Building Bazley's bound for ¹Σ⁺, ³Σ⁺ and ³Π in LiHe₃⁷⁺ (line with spacings R, 2R/3 and R, R = 1 bohr)

Two electrons move in the continuum around fixed nuclei: He(1), Li, He(2) and He(3) lie on a line in that order, with spacings R, 2R/3 and R, where R = 1. In atomic units Ĥ = h₁ + h₂ + 1/r₁₂, with h = −∇²/2 − 2/r_He(1) − 3/r_Li − 2/r_He(2) − 2/r_He(3). Energies omit the nuclear repulsion, 6/0.6667 + 4/1 + 6/1 + 4/1.6667 + 6/1.6667 + 4/2.6667 ≈ 26.50. The point group is C∞v, of whose rotations about the z axis only multiples of 45° are used to sort the states. In each of the sectors ¹Σ⁺ (totally symmetric), ³Σ⁺ and ³Π (transforming like x), the levels are E₀ ≤ E₁ ≤ …, with each multiplet counted once. Which configurations carry the lower bound on E₀?

Bounds are rounded outwards (lower ones down, upper ones up). Gaps and percentages come from the printed numbers.

The states of h below −2.87 are counted by the eigenvalues above 1 of its Birman–Schwinger kernel. Expanding that in 1540 Sturmians, with a bound on the rest, shows that eigenvalue number 16 is at most 0.956, so there are only 15: 7×σ + 3×π + δ. Gaussian orbitals |i⟩ approximate those, and 3×π + 4×σ + δ more, marked °, allow for correlation. Bounds on their residuals prove h ≥ Σ eᵢ|i⟩⟨i| − 2.87(1 − P), where P projects on all 27. These are the main ones used below, with their radius about the centre of charge, their mean inverse distance from each kind of centre (which shows where they sit) and their e:

orbital | √⟨r²⟩ | ⟨1/r_He(1)⟩ | ⟨1/r_Li⟩ | ⟨1/r_He(2)⟩ | ⟨1/r_He(3)⟩ | e
1σ | 0.569 | 0.91 | 2.94 | 1.86 | 0.68 | −10.867
2σ | 1.01 | 1.00 | 1.33 | 1.73 | 1.13 | −7.653
3σ | 1.38 | 1.58 | 1.06 | 0.87 | 1.12 | −6.277
1π | 1.10 | 0.72 | 1.16 | 1.07 | 0.64 | −5.425
4σ | 1.4 | 0.87 | 1.20 | 1.28 | 1.43 | −4.943
5σ | 1.5 | 0.75 | 0.85 | 0.91 | 0.56 | −4.219
2π | 1.6 | 0.70 | 0.76 | 0.79 | 0.71 | −3.929
3π | 2.1 | 0.55 | 0.68 | 0.65 | 0.51 | −3.081
7σ | 2.3 | 0.56 | 0.61 | 0.59 | 0.66 | −2.998
8σ° | 1.5 | 0.73 | 2.20 | 1.28 | 1.14 | −2.043
9σ° | 1.4 | 0.73 | 1.19 | 2.19 | 0.67 | −1.844
6π° | 1.6 | 0.69 | 1.44 | 1.16 | 0.58 | −1.116
10σ° | 1.4 | 1.27 | 1.44 | 1.24 | 1.29 | −1.070

Without repulsion a configuration has its bare energy, the sum of its e. A state with an electron outside P is only known to lie above −10.867 − 2.87 = −13.737, a ceiling on every bound from these orbitals. Bazley's projection restores part of the repulsion: by Cauchy–Schwarz, 1/r₁₂ is at least the operator that is (Q r₁₂ Q)⁻¹ on a set Q of configurations and 0 elsewhere, so that replacement lowers every level. A bound is set either by an eigenvalue of the matrix inside Q or by something left outside. Q starts from the lowest configuration. Each later step adds the lowest one outside if that holds the bound down, and otherwise the one that gains most at that step. The first few give a certificate: with their bare energies D on a diagonal and a rounded matrix M ≥ Q r₁₂ Q, completing squares in D + M⁻¹ − x leaves as many negative ones as there are eigenvalues below x. That is done with the exact M⁻¹ and shown rounded, without terms under 0.0005, and rounding M and x can leave it a little below the table's row for the same configurations. The conclusions use each table's last row, and not these short certificates.

¹Σ⁺ has 11·12/2 (σ⊗σ) + 6·7/2 (π⊗π) + 2·3/2 (δ⊗δ) = 90 configurations. From above, 256 correlated Gaussians give −19.9413, which leaves 1.7927 to recover from bare (1σ)².

added to Q | its bare energy | bound set by | E₀ ≥ | recovered
(1σ)² | −10.867 − 10.867 = −21.734 | Q's matrix | −20.305 | 79.7%
1σ 3σ | −10.867 − 6.277 = −17.144 | Q's matrix | −20.260 | 82.2%
(2σ)² | −7.653 − 7.653 = −15.306 | Q's matrix | −20.246 | 83.0%
2σ 4σ | −7.653 − 4.943 = −12.596 | Q's matrix | −20.232 | 83.8%
1σ 5σ | −10.867 − 4.219 = −15.086 | Q's matrix | −20.217 | 84.6%
1σ 9σ° | −10.867 − 1.844 = −12.711 | Q's matrix | −20.205 | 85.3%
1σ 7σ | −10.867 − 2.998 = −13.865 | Q's matrix | −20.198 | 85.7%
all 90 |  | Q's matrix | −20.069 | 92.9%

For the first three, with x = −20.248:

rows of M | rows of M⁻¹, to four decimals | diagonal of D + M⁻¹ − x
0.700  −0.189  0.125 | 1.4989  0.1884  −0.1087 | 0.0129
−0.189  1.346  −0.273 | 0.1884  0.8011  0.1561 | 3.9051
0.125  −0.273  1.250 | −0.1087  0.1561  0.8450 | 5.7870

The quadratic form is about 5.787(v₃ − 0.019v₁ + 0.027v₂)² + 3.901(v₂ + 0.049v₁)² + 0.0014v₁². Outside Q nothing is below 1σ 2σ at −18.520, so E₀ ≥ −20.248, against the table's −20.246.

³Σ⁺ has 11·10/2 (σ⊗σ) + 6·5/2 (π⊗π) + 2·1/2 (δ⊗δ) = 71 configurations. From above, 256 correlated Gaussians give −17.5782, which leaves 0.9418 to recover from bare 1σ 2σ.

added to Q | its bare energy | bound set by | E₀ ≥ | recovered
1σ 2σ | −10.867 − 7.653 = −18.520 | Q's matrix | −17.690 | 88.1%
2σ 3σ | −7.653 − 6.277 = −13.930 | Q's matrix | −17.663 | 91.0%
1σ 4σ | −10.867 − 4.943 = −15.810 | Q's matrix | −17.640 | 93.4%
3σ 4σ | −6.277 − 4.943 = −11.220 | Q's matrix | −17.632 | 94.3%
1σ 8σ° | −10.867 − 2.043 = −12.910 | Q's matrix | −17.629 | 94.6%
2σ 10σ° | −7.653 − 1.070 = −8.723 | Q's matrix | −17.626 | 94.9%
2σ 7σ | −7.653 − 2.998 = −10.651 | Q's matrix | −17.624 | 95.1%
all 71 |  | Q's matrix | −17.596 | 98.1%

For the first three, with x = −17.642:

rows of M | rows of M⁻¹, to four decimals | diagonal of D + M⁻¹ − x
1.205  −0.286  −0.267 | 0.8911  0.1201  0.1479 | 0.0131
−0.286  1.914  0.169 | 0.1201  0.5440  −0.0407 | 4.2560
−0.267  0.169  1.472 | 0.1479  −0.0407  0.7108 | 2.5428

The quadratic form is about 4.256(v₂ + 0.028v₁ − 0.010v₃)² + 2.542(v₃ + 0.059v₁)² + 0.0010v₁². Outside Q nothing is below 1σ 3σ at −17.144, so E₀ ≥ −17.642, against the table's −17.640.

³Π has 11·6 (σ⊗π) + 6·2 (π⊗δ) = 78 configurations. From above, 256 correlated Gaussians give −15.3460, which leaves 0.9460 to recover from bare 1σ 1π.

added to Q | its bare energy | bound set by | E₀ ≥ | recovered
1σ 1π | −10.867 − 5.425 = −16.292 | Q's matrix | −15.457 | 88.3%
1σ 3π | −10.867 − 3.081 = −13.948 | Q's matrix | −15.435 | 90.6%
1σ 6π° | −10.867 − 1.116 = −11.983 | Q's matrix | −15.419 | 92.3%
1π 5σ | −5.425 − 4.219 = −9.644 | Q's matrix | −15.412 | 93.0%
3σ 1π | −6.277 − 5.425 = −11.702 | Q's matrix | −15.407 | 93.6%
2σ 2π | −7.653 − 3.929 = −11.582 | Q's matrix | −15.403 | 94.0%
1π 9σ° | −5.425 − 1.844 = −7.269 | Q's matrix | −15.400 | 94.3%
all 78 |  | Q's matrix | −15.363 | 98.2%

For the first three, with x = −15.42:

rows of M | rows of M⁻¹, to four decimals | diagonal of D + M⁻¹ − x
1.198  −0.288  −0.126 | 0.8894  0.1644  0.1436 | 0.0174
−0.288  2.044  −0.557 | 0.1644  0.5783  0.2418 | 2.0503
−0.126  −0.557  1.418 | 0.1436  0.2418  0.8129 | 4.2499

The quadratic form is about 4.250(v₃ + 0.034v₁ + 0.057v₂)² + 2.037(v₂ + 0.077v₁)² + 0.0005v₁². Outside Q nothing is below 1σ 2π at −14.796, so E₀ ≥ −15.42, against the table's −15.419.

Taking out of the full Q every configuration with an orbital of one symmetry lowers the bounds by:

orbitals | ¹Σ⁺ | ³Σ⁺ | ³Π
σ | 1.665 (to bare (1σ)²) | 0.924 (to bare 1σ 2σ) | 0.929 (to bare 1σ 1π)
π | 0.044 | 0.008 | 0.929 (to bare 1σ 1π)
δ | 0.001 | under 0.001 | 0.011

The full bounds took 10 s. In the vector that attains each (uncertified), the slack comes from the projected repulsion and from replacing h by e. Those two parts reach from the unrounded bound up to that vector's own true energy, and so need not add up to the gap to the Gaussians' upper bound. That gap is also given relative to the ionization energy (the ion's ground energy, from a separate trial function, less this level's upper bound: −10.865 + 19.941 = 9.076 for ¹Σ⁺, −10.865 + 17.578 = 6.713 for ³Σ⁺, −10.865 + 15.346 = 4.481 for ³Π).

sector | leading weights | true − projected repulsion | ⟨h₁ + h₂⟩ − bare | gap
¹Σ⁺ | (1σ)² 0.988, 1σ 3σ 0.0054 | 1.7371 − 1.5982 = 0.1389 | 0.0057 | 0.1277 (1.4%)
³Σ⁺ | 1σ 2σ 0.991, 1σ 4σ 0.0052, 2σ 3σ 0.0015 | 0.9113 − 0.8958 = 0.0155 | 0.0039 | 0.0178 (0.27%)
³Π | 1σ 1π 0.989, 1σ 3π 0.0071, 1σ 6π° 0.0010 | 0.9122 − 0.8976 = 0.0146 | 0.0052 | 0.0170 (0.38%)